Delsarte–Yudin bounds for 210 particles on the sphere S⁵ with the logarithmic repulsion −ln r

N = 210 classical particles lie on the unit sphere in ℝ⁶, and r is the chord between two. The energy E sums −ln r over all 21945 pairs, and E₀ is its minimum.

Bounds are rounded outwards (lower ones down, upper ones up). Gaps come from the printed bounds, and shares of the gap are rounded so that they add up.

With t = x·y = 1 − r²/2, a pair has f(t) = −½ ln(2 − 2t). The zonal polynomials of S⁵ are P₁ = t, P₂ = (6t² − 1)/5, P₃ = (8t³ − 3t)/5, P₄ = (80t⁴ − 48t² + 3)/35, P₅ = (24t⁵ − 20t³ + 3t)/7, P₆ = (112t⁶ − 120t⁴ + 30t² − 1)/21, … By the addition theorem, each structure factor S_k = 1 + (1/105) Σ_pairs P_k(t) is a sum of squares. For h = Σ c_k P_k,
E = 22050 c₀ − 105 h(1) + Σ_pairs (f − h) + 105 Σ_(k≥1) c_k S_k,
so E₀ ≥ 22050 c₀ − 105 h(1) if h ≤ f and c₁, c₂, … ≥ 0.

Where should h touch f? The uniform moments are ⟨t^j⟩ = 0, 1/6, 0, 1/16, 0, 1/32, 0, 7/384, 0, … If S₁ to S_m vanished, a particle's 209 partners would have Σ t^j = 210⟨t^j⟩ − 1 = −1, 34, −1, 97/8, −1, 89/16, −1, 181/64, −1, … up to j = m. Rule m, the Gauss or Radau quadrature for these sums, puts w partners at each root t of a polynomial. As f's derivatives are nonnegative, its Hermite interpolant there is an h ≤ f. Each has c_k ≥ 0, and proves E₀ ≥ 105 Σ w f. The last column is the rule's own 1 + Σ w P_(m+1)(t), which no real configuration can make negative. All entries are calculated from the unrounded t and w.
m | polynomial | t (w) | f(t) | lower bound | S_(m+1)
1 | 209t + 1 | −0.005 (209) | −0.3490 | −7658 | −41
2 | (t + 1)(208t − 33) | −1 (29.48), 0.159 (179.52) | −0.6931, −0.2602 | −7051 | −44
3 | 203t² + 5t − 33 | −0.416 (102.55), 0.391 (106.45) | −0.5204, −0.09855 | −6705 | −15
4 | (t + 1)(264t² − 56t − 33) | −1 (7.44), −0.263 (121.02), 0.475 (80.54) | −0.6931, −0.4633, −0.02422 | −6633.9 | −16
5 | 488t³ + 40t² − 173t − 5 | −0.624 (43.76), −0.029 (113.43), 0.571 (51.81) | −0.5890, −0.3608, 0.07621 | −6588.5 | −6.4
6 | (t + 1)(320t³ − 56t² − 96t + 7) | −1 (2.44), −0.505 (61.62), 0.071 (103.58), 0.609 (41.36) | −0.6931, −0.5509, −0.3097, 0.1227 | −6577.28 | −5.7
7 | 760t⁴ + 200t³ − 396t² − 60t + 21 | −0.752 (17.83), −0.327 (72.73), 0.176 (85.37), 0.639 (33.08) | −0.6268, −0.4880, −0.2498, 0.1633 | −6571.75 | −1.1
8 | (t + 1)(280t⁴ + 40t³ − 140t² − 12t + 7) | −1 (0.59), −0.698 (23.09), −0.284 (72.57), 0.196 (80.89), 0.644 (31.86) | −0.6931, −0.6112, −0.4717, −0.2377, 0.1694 | −6571.24 | 2.5
At m = 9, 16t⁵ + 40t⁴ − 20t² − 2t + 1 has a root outside (−1, 1). Rule 8 has S₁₀ = 5.8, S₁₁ = −2.0, S₁₂ = −1.4, S₁₃ = 1.5, S₁₄ = 2.1.

For an explicit h of degree 5, round the nodes to −0.6, −0.6, 0, 0, 0.6, 0.6 (doubled where h is tangent). Calculated unrounded and shown to 5 decimals, f's divided differences are
order 0: −0.58158, −0.58158, −0.34657, −0.34657, 0.11157, 0.11157
order 1: 0.3125, 0.39167, 0.5, 0.76358, 1.25
order 2: 0.13195, 0.18055, 0.43929, 0.81071
order 3: 0.081, 0.21562, 0.61902
order 4: 0.11218, 0.33617
order 5: 0.18666
h = −0.58158 + 0.3125(t + 0.6) + 0.13195(t + 0.6)² + 0.081(t + 0.6)²t + 0.11218(t + 0.6)²t² + 0.18666(t + 0.6)²t²(t − 0.6)
= −0.34657 + 0.5t + 0.22922t² + 0.14842t³ + 0.22418t⁴ + 0.18666t⁵
= −0.29436 + 0.59066 P₁ + 0.3031 P₂ + 0.18998 P₃ + 0.09808 P₄ + 0.05444 P₅.
Here f − h = (t + 0.6)²t²(t − 0.6)² f⁽⁶⁾(ξ)/720 ≥ 0, h(1) = 0.9419 and E₀ ≥ −6590.

Rule 8 violates S₁₁ ≥ 0. Linear programs go further, with h ≤ f proved in interval arithmetic.
degree | k > 8 held at S_k ≈ 0 | nearest shells t (w) with w ≥ 0.01, uncertified | lower bound | next S_k ≤ −0.002 (k ≤ 26) | seconds
11 | 11 | −0.265 (70.12), 0.201 (79.33), 0.644 (31.63) | −6571.17 | S₁₂ = −2.7 | 0.05
12 | 11, 12 | −0.158 (49.96), 0.219 (72.52), 0.646 (31) | −6571.03 | S₁₃ = −0.94 | 0.05
13 | 11, 12, 13 | −0.076 (40.64), 0.232 (66.63), 0.647 (30.68) | −6570.97 | S₁₇ = −0.046 | 0.05
17 | 11, 12, 13, 17 | −0.075 (40.46), 0.232 (66.53), 0.647 (30.68) | −6570.97 | – | 0.06

The best of 105 numerical descents has, numerically, 210 inequivalent sites, with t from −0.966 to 0.755. Its verified energy gives −6570.97 ≤ E₀ ≤ −6569.39. Random positions average −6400.6, so the correlation energy (the amount that the upper bound saves) is 168.8. Relative to the correlation energy, the gap is 645% at degree 1, 285% at 2, 80% at 3, 38% at 4, 11% at 5, 4.7% at 6, 1.4% at 7, 1.1% at 8, 1.1% at 11, 0.97% at 12, 0.94% at 13 and 0.94% at 17.

Of the remaining gap of 1.58, Σ (f − h) supplies 42.2% (all shares are uncertified, and from unrounded values). Here the trial's pairs are assigned to the relaxed optimum's nearest shell in t:
r | partners, relaxed | partners, trial | share of gap
0.840 | 30.7 | 32.27 | 36.5%
1.239 | 66.5 | 63.69 | 5.2%
1.466 | 40.5 | 43.95 | 0.3%
1.656 | 51.7 | 46.21 | 0.1%
1.814 | 9.04 | 12.59 | under 0.1%
1.849 | 3.83 | 4.09 | under 0.1%
1.906 | 6.79 | 6.21 | 0.1%
The S_k supply 57.8%, with 11.1% from those that the next table leaves out. Forbidding P_k at degree 17 adds the last column to the relative gap. A 0 means zero within the solvers' tolerance.
k | c_k | relaxed S_k | trial S_k | share of gap | loss
1 | 0.595 | 0 | 0 | 0% | 3100%
2 | 0.318 | 0 | 5.2×10⁻⁶ | under 0.1% | 532%
6 | 0.0444 | 0 | 0.016 | 4.6% | 8.7%
7 | 0.0185 | 0 | 0.074 | 9.1% | 2.7%
8 | 0.00441 | 0 | 0.95 | 27.8% | 0.0033%
9 | 0 | 3.7 | 2.9 | 0% | 0
10 | 0 | 2.8 | 1.6 | 0% | 0
11 | 0.00145 | 0 | 0.55 | 5.2% | 0.075%

No slack term can exceed the gap, so a ground state has every r ≥ 0.06 (by interval bounds on the last f − h; the trial's least is 0.700) and S₁ ≤ 1.58/(105c₁) ≤ 0.026, or |Σx| ≤ 2.4.